Lehmann's and Ritz's bounds from two functions for a linear rotor in an axial field

(a) A linear rotor has H = L² + V with V = −(1/2) cos θ + (1/4) cos²θ, in units of its rotational constant. E₀ < E₁ < … are its levels with L_z = 1. Enclose E₀ and E₁ with 2 × 2 matrices.
(b) As in (a), with V = −(1/2) cos θ + cos²θ.
(c) As in (a), with V = −(1/2) cos θ + 9 cos²θ.

Bounds, including those on roots, are rounded outwards (lower ones down, upper ones up). Percentage gaps come from the rounded numbers as printed.

(a) Writing ψ = f(θ) sin θ e^(iϕ) turns H into −∇² + V on f, where ∇²f = f″ + 3f′ cot θ, with weight sin³θ, and V gains the constant 2. With c = cos θ ∈ [−1, 1] and the constant 2 included, V = c²/4 − c/2 + 2.

Without V, level n is n(n + 3). Since
  V − 7/4 = c²/4 − c/2 + 1/4 = (1/4)(1 − c)² ≥ 0
min–max gives E₂ ≥ 10 + 7/4 = 47/4.

Put K = H − 47/4, and take χ₁ = 1 and χ₂ = c. Then Kχ₁ = c²/4 − c/2 − 39/4 and Kχ₂ = c³/4 − c²/2 − 23c/4. Averaging over the normalized measure, ⟨cⁿ⁺²⟩/⟨cⁿ⟩ = (n + 1)/(n + 5) and odd moments vanish, so ⟨c²⟩ = 1/5, ⟨c⁴⟩ = 3/35 and ⟨c⁶⟩ = 1/21. Then
  A₁₁ = (χ₁, Kχ₁) = ⟨c²/4 − c/2 − 39/4⟩ = 1/20 − 39/4 = −97/10
  A₁₂ = (χ₁, Kχ₂) = ⟨c³/4 − c²/2 − 23c/4⟩ = −1/10
  A₂₂ = (χ₂, Kχ₂) = ⟨c⁴/4 − c³/2 − 23c²/4⟩ = 3/140 − 23/20 = −79/70
  B₁₁ = (Kχ₁, Kχ₁) = ⟨c⁴/16 − c³/4 − 37c²/8 + 39c/4 + 1521/16⟩ = 3/560 − 37/40 + 1521/16 = 659/7
  B₁₂ = (Kχ₁, Kχ₂) = ⟨c⁵/16 − c⁴/4 − 29c³/8 + 31c²/4 + 897c/16⟩ = −3/140 + 31/20 = 107/70
  B₂₂ = (Kχ₂, Kχ₂) = ⟨c⁶/16 − c⁵/4 − 21c⁴/8 + 23c³/4 + 529c²/16⟩ = 1/336 − 9/40 + 529/80 = 671/105
and the overlaps are S = [[1, 0], [0, 1/5]]. A is negative definite, with determinant 1914/175.

Write E = 47/4 − s. Ritz's det(A + sS) = 0 is 35s² − 537s + 1914 = 0, with roots of at least 9.712286 and 5.63057. Lehmann's det(B + sA) = 0 is 160776s² − 2468554s + 8809433 = 0, with roots of at most 9.712456 and 5.641541. The latter is Ritz's method for 1/K on the vectors Kχ, and gives lower bounds on E₀ and E₁, since K has no third negative level.

So 2.037544 ≤ E₀ ≤ 2.037714 and 6.108459 ≤ E₁ ≤ 6.119430, gaps of 0.0042% and 0.27% of the numerical spacing. The uncertified numerical values are 2.0375513 and 6.1095440.

(b) With c = cos θ ∈ [−1, 1] and the constant 2 included, V = c² − c/2 + 2.

Without V, level n is n(n + 3). Since
  V − 31/16 = c² − c/2 + 1/16 = (c − 1/4)² ≥ 0
min–max gives E₂ ≥ 10 + 31/16 = 191/16 > 35/3.

Put K = H − 35/3, and take χ₁ = 1 and χ₂ = c. Then Kχ₁ = c² − c/2 − 29/3 and Kχ₂ = c³ − c²/2 − 17c/3. Averaging over the normalized measure, ⟨cⁿ⁺²⟩/⟨cⁿ⟩ = (n + 1)/(n + 5) and odd moments vanish, so ⟨c²⟩ = 1/5, ⟨c⁴⟩ = 3/35 and ⟨c⁶⟩ = 1/21. Then
  A₁₁ = (χ₁, Kχ₁) = ⟨c² − c/2 − 29/3⟩ = 1/5 − 29/3 = −142/15
  A₁₂ = (χ₁, Kχ₂) = ⟨c³ − c²/2 − 17c/3⟩ = −1/10
  A₂₂ = (χ₂, Kχ₂) = ⟨c⁴ − c³/2 − 17c²/3⟩ = 3/35 − 17/15 = −22/21
  B₁₁ = (Kχ₁, Kχ₁) = ⟨c⁴ − c³ − 229c²/12 + 29c/3 + 841/9⟩ = 3/35 − 229/60 + 841/9 = 113039/1260
  B₁₂ = (Kχ₁, Kχ₂) = ⟨c⁵ − c⁴ − 181c³/12 + 23c²/3 + 493c/9⟩ = −3/35 + 23/15 = 152/105
  B₂₂ = (Kχ₂, Kχ₂) = ⟨c⁶ − c⁵ − 133c⁴/12 + 17c³/3 + 289c²/9⟩ = 1/21 − 19/20 + 289/45 = 1391/252
and the overlaps are S = [[1, 0], [0, 1/5]]. A is negative definite, with determinant 62417/6300.

Write E = 35/3 − s. Ritz's det(A + sS) = 0 is 1260s² − 18528s + 62417 = 0, with roots of at least 9.4784 and 5.2263. Lehmann's det(B + sA) = 0 is 15729084s² − 231711072s + 782859269 = 0, with roots of at most 9.4828 and 5.2487.

So 2.1838 ≤ E₀ ≤ 2.1883 and 6.4179 ≤ E₁ ≤ 6.4404, gaps of 0.11% and 0.53% of the numerical spacing. The uncertified numerical values are 2.18426 and 6.42649.

(c) With c = cos θ ∈ [−1, 1] and the constant 2 included, V = 9c² − c/2 + 2.

Without V, level n is n(n + 3). Since
  V − 15/8 = 9c² − c/2 + 1/8 = 9(c − 1/36)² + 17/144 ≥ 0
min–max gives E₂ ≥ 10 + 15/8 = 95/8.

Put K = H − 95/8, and take χ₁ = 1 and χ₂ = c. Then Kχ₁ = 9c² − c/2 − 79/8 and Kχ₂ = 9c³ − c²/2 − 47c/8. Averaging over the normalized measure, ⟨cⁿ⁺²⟩/⟨cⁿ⟩ = (n + 1)/(n + 5) and odd moments vanish, so ⟨c²⟩ = 1/5, ⟨c⁴⟩ = 3/35 and ⟨c⁶⟩ = 1/21. Then
  A₁₁ = (χ₁, Kχ₁) = ⟨9c² − c/2 − 79/8⟩ = 9/5 − 79/8 = −323/40
  A₁₂ = (χ₁, Kχ₂) = ⟨9c³ − c²/2 − 47c/8⟩ = −1/10
  A₂₂ = (χ₂, Kχ₂) = ⟨9c⁴ − c³/2 − 47c²/8⟩ = 27/35 − 47/40 = −113/280
  B₁₁ = (Kχ₁, Kχ₁) = ⟨81c⁴ − 9c³ − 355c²/2 + 79c/8 + 6241/64⟩ = 243/35 − 71/2 + 6241/64 = 154467/2240
  B₁₂ = (Kχ₁, Kχ₂) = ⟨81c⁵ − 9c⁴ − 283c³/2 + 63c²/8 + 3713c/64⟩ = −27/35 + 63/40 = 45/56
  B₂₂ = (Kχ₂, Kχ₂) = ⟨81c⁶ − 9c⁵ − 211c⁴/2 + 47c³/8 + 2209c²/64⟩ = 27/7 − 633/70 + 2209/320 = 3847/2240
and the overlaps are S = [[1, 0], [0, 1/5]]. A is negative definite, with determinant 36387/11200.

Write E = 95/8 − s. Ritz's det(A + sS) = 0 is 2240s² − 22608s + 36387 = 0, with roots of at least 8.08 and 2. Lehmann's det(B + sA) = 0 is 16301376s² − 208416304s + 590994549 = 0, with roots of at most 8.54 and 4.25.

So 3.33 ≤ E₀ ≤ 3.80 and 7.62 ≤ E₁ ≤ 9.88, gaps of 7.8% and 37% of the numerical spacing. The uncertified numerical values are 3.499 and 9.554.